Bounds from closed walks for the attractive Hubbard model on the three-leg ladder at n = 1

Spin-½ electrons move on an infinite one-dimensional lattice with sites A, B and C in each cell. Each cell's bonds, with the far end's cell offset in brackets, are of three types:
  α (legs): A–A(1), C–C(1), with t = 1
  β (legs): B–B(1), with t = 1
  γ (rungs): A–B, B–C, with t = 0.5
Coordination numbers are 3 for A and C, and 4 for B.

  H = −Σ_bonds t T_ij + Σ_sites U d_i,

with T_ij = Σ_σ (c†_iσ c_jσ + h.c.), n_i = n_i↑ + n_i↓ and d_i = n_i↑ n_i↓. Here U = −3. There is n = 1 electron per site, and e is the ground-state energy per site. What do closed walks prove about e and ⟨d⟩?

Bounds are rounded outwards (lower ones down, upper ones up). Gaps come from the printed bounds, as does the percentage after “at least”, which is rounded down.

The Langer–Mattis bound. The lattice is bipartite, so averaging over particle–hole conjugation makes every ⟨n_iσ⟩ = ½. Then b_iσ = (2n_i,−σ − 1)c_iσ has {b, b†} = 1 and ⟨{c, b†}⟩ = 0, so c and b obey Pauli's principle as two orbitals would. Since d = (c†b + b†c)/4 + n_σ/2, H is quadratic in them apart from U/4 per site, and a level ε of the hopping matrix gives the block [[ε, −0.375], [−0.375, 0]] for each spin. Filling the negative levels gives
  e ≥ −0.75 − avg √(ε² + 0.5625),
where avg is the mean over that matrix's spectrum. The Fermi sea in a staggered potential ±Δ, averaged over its sign, has ⟨d_i⟩ = ¼ + m_i², m_i being its staggered shift of ⟨n_i↑⟩. With |U|m² ≥ 2Δm − Δ²/|U|,
  e ≤ −0.75 + Δ²/3 − avg √(ε² + Δ²).

At wave number k the levels solve ε³ + (6 cos k)ε² + (5.5 + 6 cos 2k)ε + 5 cos k + 2 cos 3k = 0. Let w count the walks of j steps to each site, weighted by the product of their t. Then Σw², averaged over the start, is M_2j = avg ε^2j.
  From A (and likewise C), by j:
    1: 1 on A(−1), A(1); 0.5 on B. Σw² = 2.25.
    2: 2.25 on A; 1 on A(−2), B(−1), B(1), A(2); 0.25 on C. Σw² = 9.125.
    3: 3.75 on A(−1), A(1); 3.25 on B; 1.5 on B(−2), B(2); 1 on A(−3), A(3); 0.75 on C(−1), C(1). Σw² = 46.3125.
    4: 9.125 on A; 7 on B(−1), B(1); 5.5 on A(−2), A(2); 3.125 on C; 2 on B(−3), B(3); 1.5 on C(−2), C(2); 1 on A(−4), A(4). Σw² = 266.03125.
    5: 20.125 on B; 18.125 on A(−1), A(1); 12.5 on B(−2), B(2); 8.125 on C(−1), C(1); 7.5 on A(−3), A(3); 2.5 on B(−4), C(−3), C(3), B(4); 1 on A(−5), A(5). Σw² ≈ 1646.1.
    6: 46.3125 on A; 45.75 on B(−1), B(1); 31.875 on A(−2), A(2); 26.3125 on C; 20 on B(−3), B(3); 16.875 on C(−2), C(2); 9.75 on A(−4), A(4); 3.75 on C(−4), C(4); 3 on B(−5), B(5); 1 on A(−6), A(6). Σw² ≈ 10663.
  From B, by j:
    1: 1 on B(−1), B(1); 0.5 on A, C. Σw² = 2.5.
    2: 2.5 on B; 1 on B(−2), A(−1), C(−1), A(1), C(1), B(2). Σw² = 12.25.
    3: 4.5 on B(−1), B(1); 3.25 on A, C; 1.5 on A(−2), C(−2), A(2), C(2); 1 on B(−3), B(3). Σw² = 72.625.
    4: 12.25 on B; 7 on B(−2), A(−1), C(−1), A(1), C(1), B(2); 2 on A(−3), C(−3), A(3), C(3); 1 on B(−4), B(4). Σw² = 462.0625.
    5: 26.25 on B(−1), B(1); 20.125 on A, C; 12.5 on A(−2), C(−2), A(2), C(2); 10 on B(−3), B(3); 2.5 on A(−4), C(−4), A(4), C(4); 1 on B(−5), B(5). Σw² ≈ 3040.2.
    6: 72.625 on B; 48.75 on B(−2), B(2); 45.75 on A(−1), C(−1), A(1), C(1); 20 on A(−3), C(−3), A(3), C(3); 13.5 on B(−4), B(4); 3 on A(−5), C(−5), A(5), C(5); 1 on B(−6), B(6). Σw² ≈ 20402.
So M_2 = (2 × 2.25 + 2.5)/3 = 7/3, M_4 = (2 × 9.125 + 12.25)/3 = 61/6, M_6 = (2 × 46.3125 + 72.625)/3 = 661/12, M_8 = 331.375, M_10 = 101317/48 and M_12 ≈ 13910. Numbers marked ≈ are rounded from exact fractions, which the later steps use.

In x = ε², the square root has negative even derivatives and positive odd ones. So Gauss's quadrature overestimates its mean, and Radau's, with an extra node at x = 0, underestimates it.
  One Gauss node, at M_2: e ≥ −0.75 − √(7/3 + 0.5625) ≥ −2.4518.
  One Radau node, at M_4/M_2 = 61/14 with weight M_2²/M_4 = 98/183, and Δ = 1.1: −0.75 + 121/300 − (85/183) × 1.1 − (98/183)√(61/14 + 1.21) gives e ≤ −2.1211.
More nodes are zeros of the orthogonal polynomials P_(j+1) = εP_j − a_j P_(j−1), with a_j = 7/3, 85/42, 1359/595, 70469/38505, ≈1.8438, ≈1.6914. An equation with ≈ has rounded coefficients, and the nodes solve the exact one. Each sum is of weight × square root, and its bound is certified from unrounded values.
  Gauss, to M_6: 170x² − 1129x + 906 = 0 at 0.93377 and 5.70741; 0.70681 × 1.22322 + 0.29319 × 2.50398 ≈ 1.59873, so e ≥ −2.3488.
  Radau, to M_8, Δ = 0.96: 906x² − 7675x + 12053 = 0 at 2.08223 and 6.38907; 0.27841 × 0.96000 + 0.52868 × 1.73316 + 0.19291 × 2.70383 ≈ 1.70516, so e ≤ −2.1479.
  Gauss, to M_10: 20134x³ − 207685x² + 514399x − 197848 = 0 at 0.46960, 3.10388 and 6.74166; 0.49140 × 1.01592 + 0.36458 × 1.91478 + 0.14402 × 2.70262 ≈ 1.58654, so e ≥ −2.3366.
  Radau, to M_12, Δ = 0.94: x³ − 12.007x² + 39.878x − 32.329 ≈ 0 at 1.20242, 3.88678 and 6.91738; 0.19378 × 0.94000 + 0.43238 × 1.44431 + 0.25491 × 2.18412 + 0.11893 × 2.79302 ≈ 1.69557, so e ≤ −2.1510.
Walks of 16 steps give −2.3345 ≤ e ≤ −2.1514, and of 24 or 32 steps give −2.3339 ≤ e ≤ −2.1515, in <0.1 s. By Radau's rule the lower formula is at most −2.3338.

Anderson's bound instead spreads one cell of H − μN over equivalent terms of an operator h on the sites A0 B0 A1 B1 A2 B2, numbered from 1, and takes its lowest level over all particle numbers. Sites are named by position, so B1 is site B of cell 1. The best weights, at μ = −1.5, round to
  h = −2(T_13 + T_35)/2 − (T_24 + T_46)/2 − 0.19(T_12 + T_56)/2 − 0.81 T_34 − 1.41(d_1 + d_5)/2 − 4.59 d_3 − 0.54(d_2 + d_6)/2 − 2.46 d_4 + 0.71(n_1 + n_5)/2 + 2.29 n_3 + 0.27(n_2 + n_6)/2 + 1.23 n_4.
With 0, 1, 2, … electrons the lowest levels are about 0.00, −0.60, −2.04, −2.24, −2.74, −2.72, −2.844, −2.72, −2.74, −2.24, −2.03, −0.60, 0.00. The proved minimum gives e ≥ [−2.8443 − 1.5 × 3]/3 = −2.4481.
Below, U varies, and the best bounds' gap is relative to U/2 minus the upper bound.
U | Langer–Mattis | cluster | upper bound | gap
−0.75 | −1.5398 | −1.7521 | −1.5094 | 2.7%
−1.5 | −1.7830 | −1.9666 | −1.7020 | 8.5%
−3 | −2.3339 | −2.4481 | −2.1515 | 28%
−6 | −3.5857 | −3.5968 | −3.3688 | 59%
−12 | −6.3520 | −6.3076 | −6.1917 | 60%
The cluster is better at U = −12. At large |U| the two formulas tend to U/2 − (14/3)/|U| and U/2 − (7/3)/|U|.

At U = −3, a matrix-product state of bond dimension 100 improves the upper bound to −2.2156, so at least 35% of the gap between the two 32-step bounds lies on the upper side. Thus −2.3339 ≤ e ≤ −2.2156. The lower bound comes from walks of 32 steps, by a separate certificate that is not shown. Since e is concave in U with slope ⟨d⟩, the chord to U = −0.75 gives ⟨d⟩ ≥ (−1.5398 + 2.2156)/2.25 ≥ 0.300, and that to U = −12 gives ⟨d⟩ ≤ (−2.2156 + 6.3076)/9 ≤ 0.455. Uncertified, the lower formula's slope is 0.389, and the best trial state has 0.369.